Bose–Hubbard model on the Lieb lattice at filling 1

Each site of the infinite Lieb lattice (A sites at the corners of squares and B sites on their edges) holds any number of bosons, n = b†b. An A site (1/3 of all) has 4 neighbours, and a B site has 2 neighbours.
H = −Σ_⟨ij⟩ K_ij + Σ u_i, with K_ij = b_i†b_j + h.c. and u = 4n(n − 1).
Bound e, the lowest energy per site at mean density ⟨n⟩ = 1.

Bounds and percentage ranges are rounded outwards (lower ends down, upper ends up). Gaps and other percentages come from the printed numbers.

Anderson's bound writes H as a sum of overlapping cluster Hamiltonians h, each at least its lowest level. A chemical potential handles the density: replacing u by v = u − 4n shifts e by −4. Each h conserves N = Σ n, so small N can be diagonalized (levels at or near the minimum are rounded down, to certified floors). For the tail of large N, h is bounded by a sum of one-site floors, since ±K_ij ≤ n_i + n_j.
A bond, from A to B, has h = −K₁₂ + ¼v₁ + ½v₂. On |0, 2⟩, |1, 1⟩, |2, 0⟩ it is [0, −√2, 0; −√2, −3, −√2; 0, −√2, 0]. For N = 0…3 the lowest levels are 0, −2.618, −4.0001, −3.945. For whole n the floor is n² − 3n ≥ n − 4 on A and 2n² − 5n ≥ n − 4 on B, so h ≥ N − 8, which is at least −4 from N = 4 on. So e ≥ 4 + 4/3 × (−4.0001) ≥ −1.334.

For the star of bonds around an A site, let h be u − 1.22n at the centre, plus the mean of 2u − 2.44n − 4K over its 4 neighbours. For N = 0…7 the lowest levels are 0, −2.938, −4.639, −5.807, −6.4751, −6.473, −5.092, −2.834. For whole n the floor is 4n² − 9.22n ≥ 3n − 8.44 on the centre and 2n² − 3.61n ≥ 3n − 5.22 on each of 4 tips, so h ≥ 3N − 29.32, which is at least −5.32 from N = 8 on. The stars add up to H with u replaced by u − 1.22n, so e ≥ 1.22 + 1/3 × (−6.4751) ≥ −0.939.

Trial states bound e from above. The best Gutzwiller product of one-site states that was found has probabilities P(0), P(1), … ≈ 0.153, 0.653, 0.184, 0.010, <0.001, … with |⟨b⟩| = 0.88 on A, and 0.136, 0.757, 0.105, 0.002, <0.001, … with |⟨b⟩| = 0.75 on B. From its unrounded amplitudes, on-site energy 1.1722 and hopping −1.7591 give e ≤ −0.586. Products of clusters of 2 and 1 sites, holding 1/4 of the bonds, give −0.618. Those of 4 sites, holding 9/16 of the bonds, give −0.663.

In the table, a cluster's bonds first have equal weights within a class, each with its share of its ends. Then each u, n and bond gets its own weight. The chemical potential is optimized for every entry. Sectors up to the listed N (lower for a row's smaller clusters) are certified one by one, on symmetric states, which hold the lowest level by Perron–Frobenius. A double star is a bond and every bond that touches it. An asterisk means that the tail's floor is reached, so a higher N could do better. Gaps from the reweighted bounds to −0.663 are relative to T = 1.76, the size of the hopping energy in the cluster product.
clusters | sites | N ≤ | states in the largest sector | e ≥ (equal) | e ≥ (reweighted) | gap | seconds
bonds | 2 | 24 | 25 | −1.334 | −1.334 | 38% | 0.1
stars | 5, 3 | 12 | 155 | −0.984 | −0.938 | 16% | 0.5
double stars | 6 | 18 | 7786 | −0.918 | −0.876* | 12% | 4

For the double stars, leaving the weights of n, of u or of the bonds unoptimized gives −0.892, −0.911 or −0.897. With all weights free, also making equivalent sites agree on every P(n) up to n = 4 gives −0.875. Thus −0.875 ≤ e ≤ −0.663, and the Gutzwiller bound is too high by 4.3% to 17% of T.

With the hopping scaled by s, using reweighted stars:
s | e ≥ | Gutzwiller e ≤ | its largest |⟨b⟩|
1/4 | −0.049 | 0.000 | 0
1/2 | −0.221 | −0.0009 | 0.26
3/4 | −0.527 | −0.200 | 0.77
5/4 | −1.428 | −1.062 | 0.94
3/2 | −1.974 | −1.592 | 0.98
2 | −3.161 | −2.745 | 1.02
As e is concave in s, the true hopping energy at s = 1 is at least (−3.161 + 0.663)/1 = −2.498 and at most (−0.663 + 0.221)/0.5 = −0.884.